Rydberg blockade on an 18-site patch of the square lattice, at detuning Δ = 1

18 atoms sit on a square grid of spacing 1 (dots are empty):
  .  .  1  .  2  .  .
  .  .  3  4  5  .  .
  6  7  8  9 10 11 12
  .  . 13 14 15  .  .
  .  . 16 17 18  .  .
A radius of 1.6 blockades 41 pairs. No such pair may be doubly excited. In units of half the Rabi frequency, H = −Σ σˣᵢ − Δk on the allowed configurations, where k counts excited atoms and Δ = 1. Bound the lowest energy E₀.

Bounds, including those on Hψ/ψ, ⟨k⟩ and the cliques' levels, are rounded outwards (lower ones down, upper ones up). Widths come from the printed bounds.

Keeping the blockade only inside the cliques {1}, {2}, {3,4,8,9}, {5,10,11}, {6,7}, {12}, {13,14,16,17}, {15,18} enlarges the space, which can only lower the energy. Each clique is then a superatom whose drive grows as √size, with lowest level −(1 + √(1 + 4×4))/2 > −2.562, −(1 + √(1 + 4×3))/2 > −2.303, −(1 + √(1 + 4×2))/2 = −2 and −(1 + √(1 + 4×1))/2 > −1.619, so E₀ ≥ −2×2.562 − 2.303 − 2×2 − 3×1.619 = −16.284.

Off-diagonal elements are ≤ 0, so E₀ ≥ min Hψ/ψ for any ψ > 0 (Barta). The N(k) configurations with k excitations leave at most F(k) atoms free to be excited. Take ψ = 0.9ᵏ. Then Hψ/ψ (last column) is lowest for an excited set that leaves the most free:
k | N | such a set | its free atoms | F | −k/0.9 − k − 0.9F ≥
0 | 1 | {} | {1…18} | 18 | −16.2
1 | 18 | {6} | {1…5,8…18} | 16 | −16.52
2 | 112 | {6,12} | {1…5,8,9,10,13…18} | 14 | −16.83
3 | 317 | {1,2,6} | {8…18} | 11 | −16.24
4 | 448 | {1,2,6,12} | {8,9,10,13…18} | 9 | −16.55
5 | 328 | {1,2,6,8,12} | {10,15,16,17,18} | 5 | −15.06
6 | 124 | {1,2,6,8,10,12} | {16,17,18} | 3 | −15.37
7 | 21 | {1,2,6,8,10,12,16} | {18} | 1 | −15.68
8 | 1 | {1,2,6,8,10,12,16,18} | {} | 0 | −16.89
So this ψ gives E₀ ≥ −16.89. From above, ψ = 1.2ᵏ weights the rows by N×1.44ᵏ ≈ 1, 25.9, 232, 947, 1926, 2031, 1106, 270, 18.5. The unrounded weights give ⟨k⟩ ≥ 4.553, so E₀ ≤ −(1 + 2/1.2)⟨k⟩ ≤ −12.14.

Now let ψ be any function of k. Barta gives E₀ ≥ −15.77 if every ratio r(k) = ψ(k+1)/ψ(k) has F(k)r(k) ≤ 15.77 − k − k/r(k−1). Rounding each down:
  r(0) = 15.77/18 → 0.876
  r(1) = (15.77 − 1 − 1/0.876)/16 → 0.851
  r(2) = (15.77 − 2 − 2/0.851)/14 → 0.815
  r(3) = (15.77 − 3 − 3/0.815)/11 → 0.826
  r(4) = (15.77 − 4 − 4/0.826)/9 → 0.769
  r(5) = (15.77 − 5 − 5/0.769)/5 → 0.853
  r(6) = (15.77 − 6 − 6/0.853)/3 → 0.912
  r(7) = (15.77 − 7 − 7/0.912)/1 → 1.094
and finally 15.77 − 8 − 8/1.094 ≈ 0.46 ≥ 0. This is a tridiagonal eigenproblem with squared off-diagonals (k+1)F(k) = 18, 32, 42, 44, 45, 30, 21, 8. Rayleigh's upper bound replaces F(k) by its mean (k+1)N(k+1)/N(k), giving 18, 2²×112/18 ≈ 24.9, 3²×317/112 ≈ 25.5, 4²×448/317 ≈ 22.6, 5²×328/448 ≈ 18.3, 6²×124/328 ≈ 13.6, 7²×21/124 ≈ 8.30, 8²×1/21 ≈ 3.05.

Or each excited atom brings its own factor:
atoms | neighbours | factor | true occupation ≈
6, 12 | 6: {7} | 1.23 | 0.66
1, 2 | 1: {3,4} | 1.26 | 0.66
16, 18 | 16: {13,14,17} | 1.2 | 0.62
7, 11 | 7: {3,6,8,13} | 0.69 | 0.03
3, 5 | 3: {1,4,7,8,9} | 0.56 | 0.03
17 | 17: {13,14,15,16,18} | 0.38 | 0.02
8, 10 | 8: {3,4,7,9,13,14} | 1.09 | 0.51
13, 15 | 13: {7,8,9,14,16,17} | 0.56 | 0.03
4 | 4: {1,2,3,5,8,9,10} | 0.26 | 0.001
9 | 9: {3,4,5,8,10,13,14,15} | 0.64 | 0.04
14 | 14: {8,9,10,13,15,16,17,18} | 0.26 | 0.001
Of the 1370 configurations, none is worse than the first of these three:
  {3,5,6,12,13,15} excited, none free: −6 − 4/0.56 − 2/1.23 ≥ −14.769
  {1,5,6,8,12,15,16} excited, none free: −7 − 1/1.26 − 2/0.56 − 2/1.23 − 1/1.09 − 1/1.2 ≥ −14.742
  none excited, all free: −2×1.26 − 4×0.56 − 2×0.26 − 2×1.23 − 2×0.69 − 2×1.09 − 0.64 − 2×1.2 − 0.38 ≥ −14.720
So E₀ ≥ −14.769, against −16.89 with one factor.

Barta's and Rayleigh's bounds, each optimized separately, with parameters counted after symmetry and widths relative to the 5.3337 that driving provably gains below −8:
  ψ(k), from the two tridiagonal eigenvalues (8 parameters): [−15.7625, −12.2362], 66%
  a factor per excited atom (11 parameters): [−14.7179, −13.3051], 26%
  × a function of k (18 parameters): [−14.1060, −13.3115], 15%
  × a factor per free atom (26 parameters, 0.2 s): [−13.5268, −13.3311], 3.7%
  × pair factors at distance 2 in the blockade graph (56 parameters, 0.8 s): [−13.4283, −13.3319], 1.8%
  eigenvector (all 1370 configurations): [−13.3338, −13.3337]

Elsewhere ψ(k) gives [−4.04, −3.57] at Δ = −4, [−11.70, −8.74] at Δ = 0, [−20.92, −17.94] at Δ = 2 and [−160.41, −160.15] at Δ = 20. For large Δ the ends approach −8Δ − 8/Δ and −8Δ − 3.05/Δ.